The first electron miniband of a nonpolar ZnO/MgZnO superlattice with four layers in 5.2 nm

At zero in-plane momentum, an electron's envelope u(z) has H = −(d/dz) p (d/dz) + V, with p = (38.1/m) meV nm² for a relative mass m. These model layers repeat without end:

layer | material | d (nm) | V (meV) | m
1 | Mg0.3Zn0.7O | 0.8 | 420 | 0.3
2 | ZnO | 2 | 0 | 0.24
3 | Mg0.3Zn0.7O | 1.2 | 420 | 0.3
4 | ZnO | 1.2 | 0 | 0.24

Enclose miniband 1 for all Bloch vectors, in meV.

All bounds are rounded outwards (lower ones down, upper ones up). Widths, gaps and percentages come from the printed bounds.

A free (Neumann) cut lets u jump, so it can only lower the levels. A hard (Dirichlet) one forces u = 0, and can only raise them. Neither leaves any dependence on the Bloch vector. Cutting all four interfaces leaves boxes with levels V + p(jπ/d)², from j = 0 if free and j = 1 if hard. Here p ≈ 127.00, 158.75, 127.00, 158.75 and pπ²/d² ≈ 1958.5, 391.70, 870.44, 1088.1. Rounded outwards, the free levels start 0, 0 and the hard ones 392, 1089.

Cutting through the middles of layers 1 and 3 leaves two wells.

between layers | lowest free levels ≥ | lowest hard levels ≤
1 and 3 | 100.9, 405.7 | 177.8, 715.5
3 and 1 | 159.8 | 334.3

Sorted, these put miniband 1 in [100.9, 177.8] and miniband 2 above 159.8, which doesn't separate them.

Each level is certified by a count. A layer's solution with end values u and w gives ⟨H − E⟩ = a(u² + w²) − 2buw, where q = √(|E − V|/p), a = pq cot qd and b = pq/sin qd (hyperbolic if E < V). Adding these forms gives an exact Schur complement, a cyclic matrix in which neighbouring interfaces couple by −b (the last by +b if u is antiperiodic). So the levels below E number Σ ⌊qd/π⌋, over layers with E > V, plus that matrix's negative pivots (Wittrick–Williams).

By Floquet theory the bottom of miniband 1 is the first periodic level. At E = 116.2, with p and q unrounded in the later columns:

layer | E − V | q | qd | a | b
1 | −303.8 | 1.5466 | 1.237 | 232.541 | 124.469
2 | 116.2 | 0.8556 | 1.711 | −19.182 | 137.167
3 | −303.8 | 1.5466 | 1.856 | 206.262 | 62.940
4 | 116.2 | 0.8556 | 1.027 | 82.179 | 158.746

From the interface before layer 1, the diagonal is 314.720, 213.359, 187.080, 288.441 and the corner entry −158.746. These rounded entries have pivots 315, 164, 72.4, 0.51, of the same signs as the exact ones, so the count is 0 + 0 = 0 and the bottom is above 116.2.

The top of miniband 1 is the first antiperiodic level. At E = 132.7:

layer | E − V | q | qd | a | b
1 | −287.3 | 1.5041 | 1.203 | 228.859 | 126.054
2 | 132.7 | 0.9143 | 1.829 | −38.263 | 150.101
3 | −287.3 | 1.5041 | 1.805 | 201.641 | 64.590
4 | 132.7 | 0.9143 | 1.097 | 74.397 | 163.098

From the interface before layer 1, the diagonal is 303.256, 190.596, 163.378, 276.038 and the corner entry 163.098. These rounded entries have pivots 303, 138, 0.35, −78.4, of the same signs as the exact ones, so the count is 0 + 1 = 1 and the top is below 132.7.

Bisecting on the same count gives the levels for each choice of cut:

cut at | bottom ≥ | top ≤ | excess over the last row's width | time
every interface | 0 | 392 | 2284% | –
every barrier | 100.9 | 177.8 | 368% | 0.2 s
middle of layer 1 only | 108.5 | 155.6 | 186% | 66 ms on average
middle of layer 2 only | 115.1 | 212.7 | 494% | –
middle of layer 3 only | 113.4 | 138.4 | 52% | –
middle of layer 4 only | 114.8 | 134.9 | 22% | –
no cut | 116.23 | 132.67 | – | 47 ms

The free cut in layer 1 loses about 7.7 at the bottom. Adding γu² just after it and subtracting γu² just before it changes nothing in the uncut crystal, but makes the bound 113.88 at γ = 33, 116.23 at γ = 66 and 83.93 at γ = 130 meV nm. These γ are chosen from the uncut crystal's edge state, as about half, once and twice its p(du/dz)/u ≈ 65.7 there.

With no cut, the bottom is also at most 116.24 and the top at least 132.66, so the width lies in [16.42, 16.44]. Miniband 2 starts in [215.71, 215.72], so the gap above lies in [83.04, 83.06].